Free energy of the Ising antiferromagnet in a field on the triangular lattice

The infinite triangular lattice has a site at each integer (x,y). Bonds join sites that differ by (1,0), (0,1) or (1,−1). Each site has a spin + or −, and δᵢⱼ is 1 for equal spins and 0 otherwise, while uᵢ is 1 for + and 0 for −. The Boltzmann weight has a factor (4/5)^δᵢⱼ for each bond and 3^uᵢ for each site. Up to a shift of the energy's zero, that is H = −ΣJσᵢσⱼ − hΣσᵢ with βJ = −0.112 and βh = 0.549. Z sums these weights on a box of N sites with free boundaries. Bound p = lim (ln Z)/N, which is −βf per site.

Bounds are rounded outwards (lower ones down, upper ones up). Gaps and percentages come from the printed numbers.

Give the states +, − independent probabilities (2/3, 1/3) on every site. By Gibbs–Bogoliubov, p is at least any state's entropy plus its mean log weight, here 0.6365 + (5/3) ln(4/5) + (2/3) ln 3, so p ≥ 0.9970.

Order the sites by y, then x, and write the weight as a product of one factor W per site, which depends on that site and on a few earlier ones, its shield. Summing over the last site turns its W into a number R(shield), and so on backwards, so each site multiplies Z by between min R and max R. Moving a positive factor from some sites in one W to their translates in another leaves p unchanged, and can make R more even. Site 0 is the origin, and its shield is the first k of 1, 2, … = (−1,0), (1,−1), (0,−1), (2,−1), (3,−1), (−2,0), (4,−1), (−3,0), (5,−1), (−4,0), (6,−1), (−5,0).

With nothing moved, only the sites that interact with site 0 matter.
W = (4/5)^(δ₀₁ + δ₀₂ + δ₀₃) · 3^u₀, so R(+++) = 192/125 + 1 = 317/125, R(++−) = R(+−+) = R(−++) = 48/25 + 4/5 = 68/25, R(+−−) = R(−+−) = R(−−+) = 12/5 + 16/25 = 76/25, R(−−−) = 3 + 64/125 = 439/125.
Hence 317/125 ≤ e^p ≤ 439/125, and 0.930 ≤ p ≤ 1.257.

At k = 3, move factors from 1,3 to 0,2; 2,3 to 0,1; 1 to 0; 2 to 0 and 3 to 0.
W = (4/5)^(δ₀₁ + δ₀₂ + δ₀₃) · 3^u₀ · (49/48)^(δ₀₁ + δ₀₂ − δ₁₃ − δ₂₃) · (59/64)^(2u₀ − u₁ − u₂) · (32/35)^(u₀ − u₃), so R(+++) = 1.536 + 1.235 = 2.771, R(++−) = 1.8293 + 0.9413 ≈ 2.771, R(+−+) = R(−++) = 1.770 + 0.949 = 2.719, R(+−−) = R(−+−) = 2.023 + 0.694 = 2.717, R(−−+) = 2.040 + 0.729 = 2.769, R(−−−) = 2.237 + 0.512 = 2.749.
Hence, rounding outwards, 2.717 ≤ e^p ≤ 2.771, and 0.999 ≤ p ≤ 1.020.

Next, arbitrary moved factors are optimized for each side separately, the lower one by a local search. The upper bound is then the Markov entropy decomposition, which replaces the entropy per site by that of a site given its shield. Gaps are relative to Δ = p − 0.9077, the gain over uniformly random states, which is 0.103 at the midpoint of the best bounds.
k | shield states | p ≥ | p ≤ | gap/Δ | time
3 | 8 | 1.006 | 1.019 | 13% | 0.2 s
4 | 16 | 1.0096 | 1.0112 | 1.6% | 0.2 s
5 | 32 | 1.0096 | 1.0108 | 1.2% | 0.2 s
6 | 64 | 1.01026 | 1.01040 | 0.14% | 0.2 s
8 | 256 | 1.0103299 | 1.0103387 | 0.0085% | 0.3 s
10 | 1,024 | 1.01033399 | 1.01033451 | 0.00050% | 1 s
12 | 4,096 | 1.010334224 | 1.010334248 | 2.3×10⁻⁵% | 22 s

Adding (−2,0) at k = 6 divides the gap by 8.6, while adding (3,−1) at k = 5 removes 25% of it. The Bethe approximation, 1.0120, lies 1.6% of Δ above the best upper bound. At k = 8, the upper bound is 1.257 with nothing moved, 1.0404 with one-site factors, 1.010554 with pairs, 1.0103398 with triples and 1.0103387 with four-site factors, as with all factors.

The local distribution that attains the k = 12 upper bound has, uncertified, ⟨δᵢⱼ⟩ = 0.511 and ⟨uᵢ⟩ = 0.656, against 0.556 and 0.667 in the product state. With the weight 3^(uᵢ) changed to w^(uᵢ), w = 500/167 gives p ≤ 1.009024095 and w = 1503/500 gives p ≤ 1.011644948. As p is convex in ln w, with slope ⟨uᵢ⟩, chords to p ≥ 1.010334224 prove 0.65571 ≤ ⟨uᵢ⟩ ≤ 0.65602, averaged over sites.